Slowest relaxation of exchange of quanta between equally spaced levels

N particles react by
A + C ⇌ 2B, k = 1 forward, 9 back
A + D ⇌ B + C, k = 1 forward, 3 back
A + E ⇌ B + D, k = 2 forward, 6 back
A + E ⇌ 2C, k = 1 forward, 1 back
B + D ⇌ 2C, k = 6 forward, 2 back
B + E ⇌ C + D, k = 3 forward, 1 back
C + E ⇌ 2D, k = 1 forward, 1 back
at rates k·nn′/N, or k·n(n − 1)/N for like reactants. Bound the master equation's least nonzero decay rate Δ, over all compositions, as N → ∞.

All bounds are rounded outwards (lower ones down, upper ones up). The percentage width comes from the printed bounds.

Write dp/dt = −Hp/N. Detailed balance holds at A:B:C:D:E = 3:1:3:3:3, so H is similar to a sum of positive terms hᵢⱼ, one for each pair of particles. It conserves n(B) + 2n(C) + 3n(D) + 4n(E). Two particles: H = [[1,−18], [−1,18]] on AC,BB; H = [[1,−3], [−1,3]] on AD,BC; H = [[3,−6,−2], [−2,12,−4], [−1,−6,6]] on AE,BD,CC; H = [[3,−1], [−3,1]] on BE,CD; H = [[1,−2], [−1,2]] on CE,DD; and H = 0 on any other pair. So a pair term has norm 19.

Upper bounds. The fractions obey a′ = −ac − ad − 3ae + 9b² + 3bc + 6bd + c², b′ = 2ac + ad + 2ae − 18b² − 3bc − 12bd − 3be + 2c² + cd, c′ = −ac + ad + 2ae + 9b² − 3bc + 12bd + 3be − 6c² − cd − ce + d², d′ = −ad + 2ae + 3bc − 12bd + 3be + 2c² − cd + 2ce − 2d², e′ = −3ae + 6bd − 3be + c² + cd − ce + d². Near an equilibrium, linear observables are eigenfunctions up to an error of order 1/√N, so each nonzero eigenvalue x of the linearized dynamics is at least Δ. Among the species present, its matrix is minus the Jacobian. For absent species it is instead minus the rate matrix of one such particle in that background, which counts as lost when a reaction leaves two of them. A search for equilibria with low x gave these examples. By composition A:B:C:D:E,
1:0:0:0:0 has [[0,0,0,0,0], [0,0,0,0,0], [0,0,1,0,0], [0,0,0,1,0], [0,0,0,0,3]], x²(x − 1)²(x − 3) = 0, so Δ ≤ 1.
0:0:0:0:1 has [[3,0,0,0,0], [0,3,0,0,0], [0,0,1,0,0], [0,0,0,0,0], [0,0,0,0,0]], x²(x − 1)(x − 3)² = 0, so Δ ≤ 1.
1:2:36:216:1296 has [[4140,−1440,−77,−11,3], [−2880,6660,−356,−13,4], [−2772,−6408,1951,−421,28], [−2376,−1404,−2526,925,−80], [3888,2592,1008,−480,45]]/1551, so Δ ≤ 1.299.
3:1:3:3:3 has [[15,−45,−6,−3,9], [−15,90,−18,6,−3], [−6,−54,48,−18,−6], [−3,18,−18,30,−15], [9,−9,−6,−15,15]]/13, x²(13x − 36)(169x² − 2106x + 5400) = 0, so Δ ≤ 36/13.
3:2:12:24:48 has [[180,−216,−27,−9,9], [−144,540,−72,9,0], [−108,−432,225,−63,0], [−72,108,−126,135,−36], [144,0,0,−72,27]]/89, x²(704969x³ − 8768547x² + 30025485x − 29853279) = 0, so Δ ≤ 1.821.

Lower bounds. H² sums products of pair terms that coincide (≥ 0), share one particle (T) or are disjoint (R ≥ 0). If T + tR ≥ κH for n particles and some fixed t, averaging over the n-subsets of N particles gives T + tR(n − 3)/(N − 3) ≥ κH(N − 2)/(n − 2). For large N the left side is at most H², so Δ ≥ κ/(n − 2). For n = 3, κ is the least generalized eigenvalue away from the zero mode. On the classes of connected states on which H acts, leaving out repeated spectra:
AAC,ABB: H = [[2,−18], [−2,18]], T = [[2,−18], [−2,18]], κ = 1
AAD,ABC,BBB: H = [[2,−3,0], [−2,4,−54], [0,−1,54]], T = [[2,−6,162], [−4,45,−2106], [2,−39,1944]], κ² − 37κ + 33 = 0, κ = (37 − √1237)/2
AAE,ABD,ACC,BBC: H = [[6,−6,−2,0], [−4,13,−4,−6], [−2,−6,8,−18], [0,−1,−2,24]], T = [[18,−24,−10,72], [−16,39,4,−126], [−10,6,28,−198], [8,−21,−22,252]], 35κ³ − 533κ² + 1769κ − 1623 = 0, κ = 1.643
ABE,ACD,BBD,BCC: H = [[6,−1,−12,−2], [−3,3,−18,−6], [−2,−1,42,−4], [−1,−1,−12,12]], T = [[30,9,−378,12], [27,9,−360,12], [−63,−20,1152,−138], [6,2,−414,114]], 21κ³ − 718κ² + 3744κ − 501 = 0, κ = 0.1374
ACE,ADD,BBE,BCD,CCC: H = [[5,−2,−18,−6,−6], [−1,4,0,−3,0], [−1,0,24,−1,0], [−2,−2,−6,16,−12], [−1,0,0,−6,18]], T = [[18,0,−144,12,−84], [0,10,36,−42,42], [−8,4,234,−30,18], [4,−28,−180,156,−192], [−14,14,54,−96,216]], 41κ⁴ − 1169κ³ + 10352κ² − 29642κ + 12972 = 0, κ = 0.5299
ADE,BCE,BDD,CCD: H = [[4,−3,−12,−2], [−1,7,−2,−2], [−2,−1,26,−4], [−1,−3,−12,8]], T = [[18,−3,−174,24], [−1,33,−24,−12], [−29,−12,384,−62], [12,−18,−186,50]], 75κ³ − 1600κ² + 7836κ − 8511 = 0, κ = 1.530
AEE,BDE,CCE,CDD: H = [[6,−6,−2,0], [−4,15,−4,−2], [−2,−6,8,−2], [0,−3,−2,4]], T = [[18,−36,−10,16], [−24,87,−12,−22], [−10,−18,28,−6], [16,−33,−6,12]], 19κ³ − 191κ² + 401κ + 131 = 0, κ = −0.2865
BEE,CDE,DDD: H = [[6,−1,0], [−6,2,−6], [0,−1,6]], T = [[18,−4,6], [−24,9,−30], [6,−5,24]], κ² − 7κ + 11 = 0, κ = (7 − √5)/2
That proves nothing.
For n = 4, t = 1, κ is the least generalized eigenvalue away from the zero mode. On the worst classes of connected states on which H acts, leaving out repeated spectra:
AAAC,AABB: H = [[3,−18], [−3,18]], T + R = [[6,−36], [−6,36]], κ = 2
AAAD,AABC,ABBB: H = [[3,−3,0], [−3,5,−54], [0,−2,54]], T + R = [[6,−12,162], [−12,92,−2160], [6,−80,1998]], κ² − 39κ + 68 = 0, κ = (39 − √1249)/2
AABE,AACD,ABBD,ABCC,BBBC: H = [[9,−1,−12,−2,0], [−3,5,−18,−6,0], [−4,−2,43,−4,−9], [−2,−2,−12,14,−54], [0,0,−1,−2,63]], T + R = [[78,18,−426,2,216], [54,26,−414,−12,486], [−142,−46,1284,−122,−702], [2,−4,−366,244,−3024], [8,6,−78,−112,3024]], κ = 1.545
the 8 states connected to AAEE: κ = 1.910
AEEE,BDEE,CCEE,CDDE,DDDD: H = [[9,−6,−2,0,0], [−6,18,−4,−2,0], [−3,−6,10,−2,0], [0,−6,−4,5,−12], [0,0,0,−1,12]], T + R = [[54,−72,−20,16,0], [−72,192,−24,−30,24], [−30,−36,64,−12,24], [48,−90,−24,40,−168], [0,6,4,−14,120]], 11κ⁴ − 321κ³ + 3120κ² − 10858κ + 7236 = 0, κ = 0.8612
So Δ ≥ 0.430.

Lower bounds on Δ as n grows. Knabe's version uses only the n-particle gap ε and the pair term's norm, and the other columns are κ/(n − 2):
n | largest matrix | gap ε of H ≥ | Knabe (ε − 19)/(n − 2) | t = 0 | t = 1 | t = 100 | seconds
3 | 5 | 4 | none | fails (≈ −0.29) | fails (≈ −0.29) | fails (≈ −0.29) | 0.03
4 | 8 | 5 | none | 0.361 | 0.430 | 0.605 | 0.1
5 | 12 | 6 | none | 0.656 | 0.754 | 0.914 | 0.1
7 | 24 | 8 | none | 0.915 | 0.915 | 0.915 | 0.2
10 | 55 | 11 | none | 0.915 | 0.915 | 0.915 | 0.6
15 | 150 | 15.99 | none | 0.916 | 0.916 | 0.916 | 2

So 0.916 ≤ Δ ≤ 1, a width of 8.4% of the upper bound. A worst state (uncertified) at n = 15, t = 100 has mean composition 92:2:<1:6:≈0%, against 100:0:0:0:0% for the nearest tied best equilibrium above.